Boundary terms in a cluster bound for the periodic Anderson model on the chain at n = 7/6

Spin-½ electrons move on an infinite one-dimensional lattice. Each site i also has a second orbital, labelled i′. The bonds are j–(j+1). Each site has two bonds.

  H = −Σ_bonds t T_ij + Σ_sites [U₂ d_i′ + ε′ n_i′ − v T_ii′],

with T_ij = Σ_σ (c†_iσ c_jσ + h.c.), n_i = n_i↑ + n_i↓ and d_i = n_i↑ n_i↓. Here t = 1, U₂ = 6, ε′ = −3 and v = 1. There are n = 7/6 electrons per site, and e is the ground-state energy per site.

Take 3 consecutive sites, numbered 1 to 3. Which equalities between the means of equivalent operators raise its lower bound on e most, starting from equal weights?

Bounds are rounded outwards (lower ones down, upper ones up). Gaps and percentages come from the printed numbers.

Averaging a ground state over the lattice's symmetries keeps its energy and gives equivalent terms equal means. So if a cluster operator h has the same total coefficient, for each type of term, as one cell of H − μ Σ (n_i + n_i′), then e − (7/6)μ = ⟨h⟩, which is at least the lowest level λ of h over all sectors of particle number and Sᶻ. Each bound has its own best μ, and a cluster's means refer to a mixture of the lowest states of h with the right density. The cluster has the bonds 12 23. Equal weights give
  h = −(1/3)(T_11′ + T_22′ + T_33′) − 0.5(T_12 + T_23) + 2(d_1′ + d_2′ + d_3′) − (n_1′ + n_2′ + n_3′) − μ[(1/3)(n_1 + n_1′ + n_2 + n_2′ + n_3 + n_3′)],
and e ≥ −3.8271 at μ ≈ −2.34. The largest sector has 400 states. Some of the means that should agree are (uncertified)
  n_1′ 0.853, n_2′ 0.776;
  T_11′ 0.687, T_22′ 0.923;
  n_1 0.270, n_2 0.478.

Upper bounds come from trial states. Uncorrelated sites, filled at random so as to minimize just the on-site terms, have energy about −3.4190. A Hartree–Fock state (local spins up to 0.43 per orbital, a net spin of 0.42 per site) gives e ≤ −3.7079. Matrix-product states of bond dimension 16, 40 and 100 give e ≤ −3.7237, −3.7273 and −3.7286. A gap is the distance from a lower bound to −3.7286, relative to the energy −3.4190 + 3.7286 = 0.3096 gained over the uncorrelated sites.

If operators F and G are equivalent in the lattice, a multiple of F − G may be added to h, and the best one forces ⟨F⟩ = ⟨G⟩. Below, operators are averaged over the permutations generated by (1 3). We write S_i for the spin at i, X_ij = Σ_σ (c†_iσ c_jσ + h.c.) n_i,−σ, Y_ij = Σ_σ (c†_iσ c_jσ + h.c.)(n_i,−σ − n_j,−σ)², S_ij = ½ c†_i σ c_j + h.c. (σ being the Pauli matrices) and R_kij = c†_k↑ c†_k↓ (c_i↓ c_j↑ + c_j↓ c_i↑) + h.c. For the five types of operator whose means disagree most, among simple ones on up to three orbitals, imposing just the most violated relation gives
  n_1′ T_22′ − n_2′ T_11′, with mean 0.256: e ≥ −3.8187;
  Y_22′ − Y_11′, with mean 0.248: e ≥ −3.8147;
  T_22′ − T_11′, with mean 0.236: e ≥ −3.8187;
  n_2 − n_1, with mean 0.208: e ≥ −3.7998;
  n_1′ n_2 − n_1 n_2′, with mean 0.203: e ≥ −3.8040.
Each step below makes such trials and keeps the best, reoptimizing all coefficients.
step | F | G | ⟨F⟩, ⟨G⟩ before | both after | lower bound | its rise as a share of the starting gap
1 | n_2 | n_1 | 0.478, 0.270 | 0.331 | −3.7998 | 28%
2 | n_2 T_11′ | n_1 T_22′ | 0.217, 0.189 | 0.202 | −3.7976 | 2.2%
3 | T_12′ | T_1′2 | 0.440, 0.346 | 0.378 | −3.7958 | 1.8%
4 | T_11′ | T_22′ | 0.781, 0.727 | 0.758 | −3.7917 | 4.2%
5 | S_1′·S_2 | S_1·S_2′ | −0.051, −0.069 | −0.057 | −3.7906 | 1.1%
6 | n_1′ S_2·S_2′ | n_2′ S_1·S_1′ | −0.053, −0.071 | −0.062 | −3.7881 | 2.5%
7 | X_11′ | X_22′ | 0.159, 0.136 | 0.146 | −3.7868 | 1.3%
8 | X_2′2 | X_1′1 | 0.100, 0.071 | 0.079 | −3.7854 | 1.4%
9 | n_1′ | n_2′ | 0.855, 0.837 | 0.848 | −3.7822 | 3.2%
10 | S_1′·S_12 | S_2′·S_12 | −0.124, −0.138 | −0.130 | −3.7798 | 2.4%
11 | n_2 T_1′2′ | n_1 T_1′2′ | −0.030, −0.037 | −0.034 | −3.7794 | 0.4%
12 | n_2 T_12′ | n_1 T_1′2 | 0.053, 0.045 | 0.050 | −3.7791 | 0.3%
13 | S_2′·S_11′ | S_1′·S_22′ | −0.050, −0.060 | −0.061 | −3.7789 | 0.2%
14 | X_2′1′ | X_1′2′ | 0.045, 0.031 | 0.037 | −3.7786 | 0.3%
15 | R_21′2′ | R_11′2′ | 0.089, 0.086 | 0.088 | −3.7785 | 0.1%

Steps 2, 3, 5, 6, 7, 8, 10, 11, 12, 13, 14 and 15 bring in operators that h did not contain. Rounded to three decimals, the final certificate, at μ = −2.25, adds to h
  0.676(n_2 − n_1) − 0.034(n_2 T_11′ − n_1 T_22′) − 0.058(T_12′ − T_1′2) + 0.431(T_11′ − T_22′) + 0.566(S_1′·S_2 − S_1·S_2′) + 0.297(n_1′ S_2·S_2′ − n_2′ S_1·S_1′) + 0.012(X_11′ − X_22′) + 0.527(X_2′2 − X_1′1) + 0.504(n_1′ − n_2′) + 0.015(S_1′·S_12 − S_2′·S_12) + 0.118(n_2 T_1′2′ − n_1 T_1′2′) + 0.103(n_2 T_12′ − n_1 T_1′2) + 0.072(S_2′·S_11′ − S_1′·S_22′) + 0.042(X_2′1′ − X_1′2′) + 0.014(R_21′2′ − R_11′2′).
With 0, 1, 2, … electrons the lowest levels are about 0.00, −1.04, −1.118, −1.153, −1.154, −0.98, −0.65, −0.20, 1.02, 2.72, 4.76, 6.88, 9.00. The proved minimum gives e ≥ −1.1536 − 2.25 × 7/6 = −3.7786. A separate certificate, not shown, has less rounded coefficients, and its own minimum over all particle numbers gives −3.7785.

Optimizing the weights of H's terms imposes 4 relations and gives −3.7945. Whole families (on any orbitals, primed or not), with P_ij = c†_i↑ c†_i↓ c_j↓ c_j↑ + h.c., add to that:
family | more relations | lower bound | share of that gap closed
+ S_k·S_ij | 6 | −3.7811 | 20%
+ S_i·S_j | 2 | −3.7837 | 16%
+ n_k S_i·S_j | 6 | −3.7851 | 14%
+ X_ij | 6 | −3.7862 | 13%
+ n_k T_ij | 6 | −3.7871 | 11%
+ R_kij | 6 | −3.7902 | 6.5%
+ T_ij | 1 | −3.7906 | 5.9%
+ Y_ij | 2 | −3.7909 | 5.5%
+ d_k T_ij | 6 | −3.7932 | 2.0%
+ n_i n_j | 2 | −3.7934 | 1.7%
+ n_k n_i n_j | 2 | −3.7934 | 1.7%
+ d_k S_i·S_j | 6 | −3.7934 | 1.7%
+ n_i d_j | 6 | −3.7941 | 0.6%
+ P_ij | 2 | −3.7941 | 0.6%
+ d_i | 1 | −3.7944 | 0.2%
+ the families on up to two orbitals together | 24 | −3.7799 | 22%
+ the families on up to three orbitals together | 62 | −3.7778 | 25%
The first eight families' largest mismatches at the optimized weights are S_1′·S_12 −0.110 against S_2′·S_12 −0.179; S_1′·S_2 −0.044 against S_1·S_2′ −0.087; n_2′ S_1′·S_2 −0.029 against n_1′ S_1·S_2′ −0.062; X_22′ 0.166 against X_11′ 0.140; n_1′ T_12′ 0.357 against n_2′ T_1′2 0.285; R_212′ 0.167 against R_11′2 0.139; T_12′ 0.429 against T_1′2 0.341; Y_12′ 0.159 against Y_1′2 0.117.
The family d_i d_j, with two relations, gains next to nothing alone and has no row. The last row took 5 s from a warm start, and the 15 chosen relations reach 99% of its gain over their starting point.

The gap 0.0492 of the best bound splits among the terms of H by the difference of their uncertified means:
term | coefficient per site | mean in the bound | in the best trial state | part of the gap
d_i′ | 6 | 0.0068 | 0.0067 | −0.001
n_i′ | −3 | 0.850 | 0.886 | −0.108
T_ii′ | −1 | 0.737 | 0.702 | 0.035
T_ij | −1 | 0.532 | 0.409 | 0.123

Result: −3.7778 ≤ e ≤ −3.7286, a gap of 16%. The lower bound comes from adding the families on up to three orbitals together, by a separate certificate that is not shown. The best mean-field energy found, −3.7079, is too high by 0.0207 to 0.0699.